Model of an ion on its carrier and first blue sideband: bounds on ⟨σz⟩

A doublet (σz = ±1, σ₊ = σ₋† = |↑⟩⟨↓|) couples to an untruncated oscillator a. In units of a's quantum,
H = a†a + 2.5σz + (σ₊ + σ₋) + 0.8(a†σ₊ + aσ₋).
Enclose ⟨σz⟩ in the lowest of the states that H connects to |0,↑⟩ (no quanta).

Bounds are rounded outwards (lower ones down, upper ones up), and pivots are rounded down. Widths come from the printed numbers.

aσ₋ annihilates |0,↑⟩, and σ₋ and a†σ₊ alternately generate |0,↑⟩, |0,↓⟩, |1,↑⟩, |1,↓⟩, |2,↑⟩, …. In this chain d(n) = ⟨n|H|n⟩ and β(n) = ⟨n−1|H|n⟩², counting sites from 0.
|j,↑⟩: d(2j) = j + 2.5, β(2j) = 0.64j.
|j,↓⟩: d(2j+1) = j − 2.5, β(2j+1) = 1.
Thus d = 2.5, −2.5, 3.5, −1.5, 4.5, −0.5, 5.5, 0.5, … and β = 0, 1, 0.64, 1, 1.28, 1, 1.92, 1, ….

The lowest state is a trial state for H + εσz, whose lowest level therefore obeys E(ε) ≤ E(0) + ε⟨σz⟩. So E(0) is needed from above, and E(±ε) from below. The state ψ = (19, −100, 15, −13, 2, −1) has Σψ² = 10760 and Σdψ² = 902.5 − 25000 + 787.5 − 253.5 + 18 − 0.5 = −23546, and the links subtract 2(1900√1 + 1500√0.64 + 195√1 + 26√1.28 + 2√1) ≥ 6652.8, so ⟨H⟩ ≤ (−23546 − 6652.8)/10760 ≤ −2.8065. Its own value of σz, (361 − 10000 + 225 − 169 + 4 − 1)/10760 ≈ −0.890, is no bound.

For ε = 0.05, d(2j) = j + 2.55 and d(2j+1) = j − 2.55. For any weight q > 0, a link can lower the energy by at most qψ(n)² + (β/q)ψ(n−1)², by a completed square. So H ≥ diag R, with R(n) = d(n) − q(n) − β(n+1)/q(n+1) and q(0) = 0. The weights q(2j) = 0.8j and q(2j+1) = 0.4 give
R(2j) = j + 2.55 − 0.8j − 2.5 = 0.2j + 0.05,
R(2j+1) = j − 2.55 − 0.4 − 0.8 = j − 3.75.
Beyond site 5, R(n) ≥ R(7) = −0.75 ≥ x = −2.8516, so there the pivots of H − x, eliminated inwards by p(n) = d(n) − x − β(n+1)/p(n+1), are at least q(n). From q(6) = 2.4, rounding down:
p(5): 2.3016 − 1.92/2.4 → 1.5016
p(4): 7.4016 − 1/1.5016 → 6.7356
p(3): 1.3016 − 1.28/6.7356 → 1.1115
p(2): 6.4016 − 1/1.1115 → 5.5019
p(1): 0.3016 − 0.64/5.5019 → 0.1852
p(0): 5.4016 − 1/0.1852 → 0.002
All are positive, so E(0.05) ≥ −2.8516.

For ε = −0.05, d(2j) = j + 2.45 and d(2j+1) = j − 2.45. The same q gives R(2j) = 0.2j − 0.05 and R(2j+1) = j − 3.65. Beyond site 5, R(n) ≥ R(7) = −0.65 ≥ x = −2.7623, and from q(6) = 2.4:
p(5): 2.3123 − 1.92/2.4 → 1.5123
p(4): 7.2123 − 1/1.5123 → 6.551
p(3): 1.3123 − 1.28/6.551 → 1.1169
p(2): 6.2123 − 1/1.1169 → 5.3169
p(1): 0.3123 − 0.64/5.3169 → 0.1919
p(0): 5.2123 − 1/0.1919 → 0.0012
So E(−0.05) ≥ −2.7623.

Hence ⟨σz⟩ ≥ (−2.8516 + 2.8065)/0.05 = −0.902 and ⟨σz⟩ ≤ (−2.8065 + 2.7623)/0.05 = −0.884. With more digits in the energies:
last site kept | ε | lower | upper | width/range of σz
2 | ±0.1 | −1.49 | −0.22 | 0.64
2 | ±0.01 | −7.1 | 5.4 | 6.3
2 | ±0.001 | −64 | 62 | 63
5 | ±0.1 | −0.8969 | −0.8876 | 0.0047
5 | ±0.01 | −0.904 | −0.881 | 0.012
5 | ±0.001 | −1.00 | −0.78 | 0.11
9 | ±0.1 | −0.8959 | −0.8887 | 0.0036
9 | ±0.01 | −0.89280 | −0.89208 | 3.6e-4
9 | ±0.001 | −0.892475 | −0.892402 | 3.7e-5

The curvature −E″(0) ≈ 0.071 adds about 0.071|ε| to the width at small ε, while errors in the energies are divided by |ε|. From the row with last site 9 and ε = ±0.001, −0.892475 ≤ ⟨σz⟩ ≤ −0.892402.